Four electrons in a box with a barrier, in one dimension

Four electrons (ħ = m = 1) move in the continuum between hard walls at x = ±8, in the potential v(x) = 2χ[−0.25, 0.25], where χ is 1 on its interval and 0 elsewhere. They have the softened Coulomb repulsion w(r) = 1/√(r² + 1). E is the lowest singlet, and E′ the lowest triplet.

Bounds, including those on w, one-electron levels and Onsager's cost, are rounded outwards (lower ones down, upper ones up). Gaps and the percentage recovered come from the printed numbers.

The lowest one-electron levels are:
orbital | free wavenumber | energy to first order in v | certified at least
1 | (1/16)π | 0.019 + 0.125 | 0.063
2 | (1/8)π | 0.077 + 0.0004 | 0.077
3 | (3/16)π | 0.173 + 0.124 | 0.257
4 | (1/4)π | 0.308 + 0.002 | 0.309
5 | (5/16)π | 0.482 + 0.123 | 0.588
6 | (3/8)π | 0.694 + 0.004 | 0.697
Dropping w gives E ≥ 2 × 0.063 + 2 × 0.077 = 0.280, and w ≥ w(16) ≥ 0.062 for each of six pairs raises that to 0.652.

Onsager: w is positive definite, so the four electrons with countercharges 0.8, 0.9, 0.9 and 0.8 at −5.75, −2.75, 2.75 and 5.75 have energy ≥ 0, self-terms included. In place of their repulsion, v gains 0.8w(|x + 5.75|) + 0.9w(|x + 2.75|) + 0.9w(|x − 2.75|) + 0.8w(|x − 5.75|), at a cost of ½(4 + 0.8² + 0.9² + 0.9² + 0.8²)w(0) + 1.44w(3) + 0.81w(5.5) + 1.44w(8.5) + 0.64w(11.5) ≤ 4.274. The new levels give E ≥ 2 × 1.240 + 2 × 1.271 − 4.274 = 0.748, recovering 31% of w's effect (about 1.52).

A preliminary trial state gives E ≤ 1.81. Bazley's inequality w ≥ P[P(w + c)⁻¹P]⁻¹P − c holds for any projection P and shift c > 0. If P keeps the orbital products with energy under the cutoff 1.81 + 6c, all others stay at or above 1.81, and a finite matrix gives the bound. Projected singly, the pairs in the orbitals (1,1,2,2), even or odd under exchange, would trade means for harmonic means:
pair | number | ⟨w⟩ | 1/⟨1/(w + 0.02)⟩ − 0.02
(1,1) even | 1 | 0.366 | 0.219
(1,2) odd | 3 | 0.363 − 0.219 ≈ 0.144 | 0.132
(1,2) even | 1 | 0.363 + 0.219 ≈ 0.582 | 0.469
(2,2) even | 1 | 0.367 | 0.206
First order is about 0.280 + 0.366 + 3 × 0.144 + 0.582 + 0.367 ≈ 2.027. The cutoff 1.93 keeps 140 singlets and gives 1.800. The best trial state's main configurations in the first eight orbitals have these uncertified weights.
orbitals | energy | in that matrix's lowest state | in the best trial state
(1,1,2,2) | 2 × 0.063 + 2 × 0.077 = 0.280 | 0.6405 | 0.6309
(1,2,3,4) | 0.063 + 0.077 + 0.257 + 0.309 = 0.706 | 0.0802 | 0.0834
(1,2,2,5) | 0.063 + 2 × 0.077 + 0.588 = 0.805 | 0.0394 | 0.0392
(1,1,2,6) | 2 × 0.063 + 0.077 + 0.697 = 0.900 | 0.0355 | 0.0360
(1,1,2,4) | 2 × 0.063 + 0.077 + 0.309 = 0.512 | 0.0325 | 0.0311
(1,2,2,3) | 0.063 + 2 × 0.077 + 0.257 = 0.474 | 0.0327 | 0.0311
(1,1,3,3) | 2 × 0.063 + 2 × 0.257 = 0.640 | 0.0256 | 0.0267
all others | – | 0.1136 | 0.1216

Rayleigh–Ritz gives upper bounds, and gaps are relative to w's effect, 1.52.
c | cutoff | states | lower | upper | gap | time
0.02 | 1.93 | 140 | 1.8008 | 1.8061 | 0.35% | 90 ms
0.2 | 3.01 | 397 | 1.8032 | 1.8044 | 0.079% | 0.26 s
0.5 | 4.81 | 1152 | 1.80393 | 1.80421 | 0.018% | 1.5 s
At the fixed cutoff 3.01, c = 0.01 gives 1.80282, c = 0.1 gives 1.80308, c = 0.2 gives 1.80327 and c = 0.22 gives only the omitted states' 3.01 − 6 × 0.22 = 1.69. Altogether 1.80393 ≤ E ≤ 1.80421.

The same method encloses the other states.
state | bound without w | main orbitals and weight | lower | upper | minus E
lowest triplet | 0.460 | (1,1,2,3), 46% | 1.86709 | 1.86736 | [0.06288, 0.06343]
lowest quintet | 0.706 | (1,2,3,4), 90% | 1.937830 | 1.937903 | [0.133620, 0.133973]
The ratio of the quintet's excitation energy to the triplet's lies in [2.106, 2.131].

Other repulsions give:
w | E | E′ − E
0.1/√(r² + 1) | [0.45416, 0.45427] | [0.17001, 0.17042]
0.25/√(r² + 1) | [0.70281, 0.70312] | [0.14855, 0.14959]
0.5/√(r² + 1) | [1.0935, 1.0948] | [0.11250, 0.11479]
1.5/√(r² + 1) | [2.44434, 2.44469] | [0.03520, 0.03634]